Three proposed lower bounds for one electron and charges 3 and 3/4 at R = 0.83

In atomic units and in the continuum, h = −∇²/2 − 3/r₁ − 3/(4r₂), with the centres fixed 0.83 apart. E is its lowest level.
Test these claims.
(a) exp(−3r₁ − 3r₂/4) has the local energy −153/32 − (9/4)·cos θ, with θ the angle at the electron. Where r₁ = r₂ = 0.83, θ = 60°, and the electron is mostly closer, so E ≥ −153/32 − 9/8.
(b) By Teller's theorem the total energy, with the repulsion (9/4)/0.83, is at least that of the separated parts, so E ≥ −9/2 − (9/4)/0.83.
(c) Each centre binds the electron by at most its own 1s energy, so E ≥ −9/2 − 9/32.

Final and intermediate bounds are rounded outwards (lower ones down, upper ones up) unless marked otherwise, with their coefficients and those of P rounded in the safe direction. The gap comes from the printed bounds.

1. A bound that holds. Put ξ = (r₁ + r₂)/0.83, η = (r₂ − r₁)/0.83, x = (1 − η)/2 and ψ = (ξ + c)^σ·e^(βη − pξ)P(x), with σ = 3.1125/(2p) − 1. Then hψ/ψ + 2p²/0.83² = (GP/P − f)/(2r₁r₂), where y = 1/(ξ + c),
f = σ[2pc + σ + 1 − 2(p(c² − 1) + cσ)y + (σ − 1)(c² − 1)y²] and GP = x(1 − x)(4(p² − β²)P + 4βP′ − P″) + (1 − 2x)((2β − 1.8675)P − P′).
By Barta's inequality, P > 0 and GP ≥ P·max f prove that h is at least −2p²/R², with R the distance between the centres. P comes from the power series, and a polynomial is nonnegative on [0, 1] if its coefficients' running sums are.
At p = 1.38, σ = 3.1125/2.76 − 1 ≈ 0.12772, and c = 0.96 gives f ≤ 0.483 − 0.003y + 0.009y² ≤ 0.484 for 0 < y ≤ 1/1.96.
With β = 0.9, P = 1 − 0.56x + 0.42x² + 0.04x³ has GP − 0.484P = 0.0085 + 0.00544x + 0.063714x² + 2.212688x³ − 2.090088x⁴ − 0.175104x⁵, with running sums 0.0085, 0.01394, 0.077654, 2.290342, 0.200254, 0.02515.
So E ≥ −2·1.38²/0.83² ≥ −5.529.

2. A trial state. Take e^(−1.3ξ)Y with Y = 1 + 1.1η + 0.8η² + 0.3η³. The volume element is (ξ² − η²)dξ dη. So for charges Z₁ and Z₂ and a decay rate w in ξ, ⟨h⟩ = 2⟨w²(ξ² − 1) + (1 − η²)Y′²/Y² − R(Z₁ + Z₂)ξ − R(Z₁ − Z₂)η⟩/(R²⟨ξ² − η²⟩), with separate averages over ξ and η. The weight e^(−2.6ξ) on ξ > 1 gives ⟨ξ⟩ = 18/13 and ⟨ξ²⟩ = 349/169. Also
Y² = 1 + 2.2η + 2.81η² + 2.36η³ + 1.3η⁴ + 0.48η⁵ + 0.09η⁶ and (1 − η²)Y′² = 1.21 + 3.52η + 3.33η² − 0.64η³ − 3.73η⁴ − 2.88η⁵ − 0.81η⁶.
The weight Y² has mean 232/105 on |η| < 1, and gives ⟨η⟩ = 418/725, ⟨η²⟩ = 358/725 and ⟨(1 − η²)Y′²/Y²⟩ = 0.66. So
⟨h⟩ ≈ 2(1.3²·1.0651 + 0.66 − 3.1125·1.3846 − 1.8675·0.57655)/(0.83²(2.0651 − 0.49379)), and ⟨h⟩ ≤ −5.406.

3. The claims.
(a) comes to −5.906 (rounded up). That's true, as E ≥ −5.529, but the argument fails. Barta's bound needs the least local energy anywhere, however unlikely the place. On the axis beyond either centre θ = 0, which gives −225/32.
(b) comes to −7.210 (rounded up). That's true, as E ≥ −5.529, but the argument fails. Teller's theorem is about the Thomas–Fermi functional, not the Schrödinger equation.
(c) comes to −4.782 (rounded down), and is false: the trial state lies at least 0.624 below it. Each 1s energy uses the whole kinetic energy, and h has it only once.

Result: −5.529 ≤ E ≤ −5.406. The gap is 2.3% of the trial state's total binding, 5.406.